Free energy of the Blume–Emery–Griffiths model on the square lattice

The infinite square lattice has a site at each integer (x,y). Bonds join sites that differ by (1,0) or (0,1). Each site has a spin σ = +1, 0 or −1. The Boltzmann weight has a factor (1/3)^(σᵢσⱼ) · (3/4)^(σᵢ²σⱼ²) for each bond. Bound κ = lim Z^(1/N), where Z sums these weights on a rectangle of N sites with free boundaries. The free energy per site is −kT ln κ.

Bounds are rounded outwards (lower ones down, upper ones up). Gaps and percentages come from the printed numbers.

Let λₙ and μₙ be the growth factors of Z per row on an open strip and on a cylinder, with rows of n sites. Building Z column by column instead uses a matrix S that is symmetric, because the weights are mirror symmetric. Rayleigh's principle for S, with half of a strip as trial vector, gives κ^(n−m) ≥ λₙ/λₘ for odd m < n, and tr Sⁿ gives κⁿ ≤ μₙ for even n (Calkin–Wilf).

Each growth factor is the top eigenvalue of a transfer matrix T. Rows equivalent under spatial symmetry or exchanging + with − form one class. Entry (i, j) sums the weights of all rows of class j that can follow one of class i.

Strip of 1, on +, 0: 2T = [5 2; 4 2], so λ₁ = (7 + √41)/4 ≈ 3.3508.
Strip of 2, on ++, +0, +−, 00: 32T = [41 160 81 32; 20 144 180 32; 9 160 369 32; 16 128 144 32] maps (13, 18, 30, 15) to (6323, 8732, 14547, 7312), so 14547/30 ≤ 32λ₂ ≤ 7312/15. Numerically, λ₂ ≈ 15.159.
Cylinder of 2, joined both ways round, on ++, +0, +−, 00: 128T = [41 640 729 128; 20 576 1620 128; 9 640 3321 128; 16 512 1296 128] maps (16, 28, 52, 23) to (59428, 103632, 193700, 84928), so 84928/23 ≤ 128μ₂ ≤ 193700/52. Numerically, μ₂ ≈ 29.078.
Cylinder of 3, on +++, ++0, ++−, +00, +0−, 000: 2048T = [365 7872 10935 15360 15552 2048; 164 5184 19116 14336 28224 2048; 45 3776 36855 15360 52416 2048; 80 3584 19440 13312 32256 2048; 36 3136 29484 14336 46656 2048; 64 3072 15552 12288 27648 2048] maps (19, 27, 45, 28, 39, 24) to (1797314, 2554600, 4284738, 2652960, 3682280, 2255488), so 2255488/24 ≤ 2048μ₃ ≤ 4284738/45. Numerically, μ₃ ≈ 46.262.

Each eigenvalue lies between a Rayleigh quotient and the largest ratio (Tv)ᵢ/vᵢ of a positive vector (Collatz–Wielandt), and what follows uses those enclosures unrounded, or the exact values. The table takes the best m, and gives the least gap so far in ln κ over the estimated entropy, Δ ≈ 0.19 per site.
n | m | κ ≥ | κ ≤ | gap/Δ | time
2 | 1 | 4.5238 | 5.3925 | 92% | <0.01 s
3 | 1 | 4.7619 | – | 65% | <0.01 s
4 | 3 | 5.1946 | 5.2877 | 9.3% | <0.01 s
5 | 3 | 5.2251 | – | 6.3% | <0.01 s
6 | 5 | 5.2753 | 5.2846 | 0.93% | 0.01 s
7 | 5 | 5.2784 | – | 0.62% | <0.01 s
8 | 7 | 5.28350 | 5.28442 | 0.092% | 0.09 s
9 | 7 | 5.28380 | – | 0.062% | 0.09 s
10 | 9 | 5.284311 | 5.284402 | 0.0091% | 1 s
11 | 9 | 5.284341 | – | 0.0061% | 1 s
12 | 11 | 5.2843915 | 5.2844004 | 0.00089% | 11 s

Parity matters here: μ₃^(1/3) = 3.590 is below κ. In ln κ, the row n = 4 lies 9.0% of Δ below the best lower bound and 0.33% above the best upper one, whereas the naive λ₄^(1/4) = 4.457 lies 90% below the lower.

Altogether 1.6647574 ≤ ln κ ≤ 1.6647592. Averaging each interaction independently, like Pauling, gives κ ≈ 3 × (10/9)² = 3.7037, whose logarithm lies 187% of Δ below the lower bound.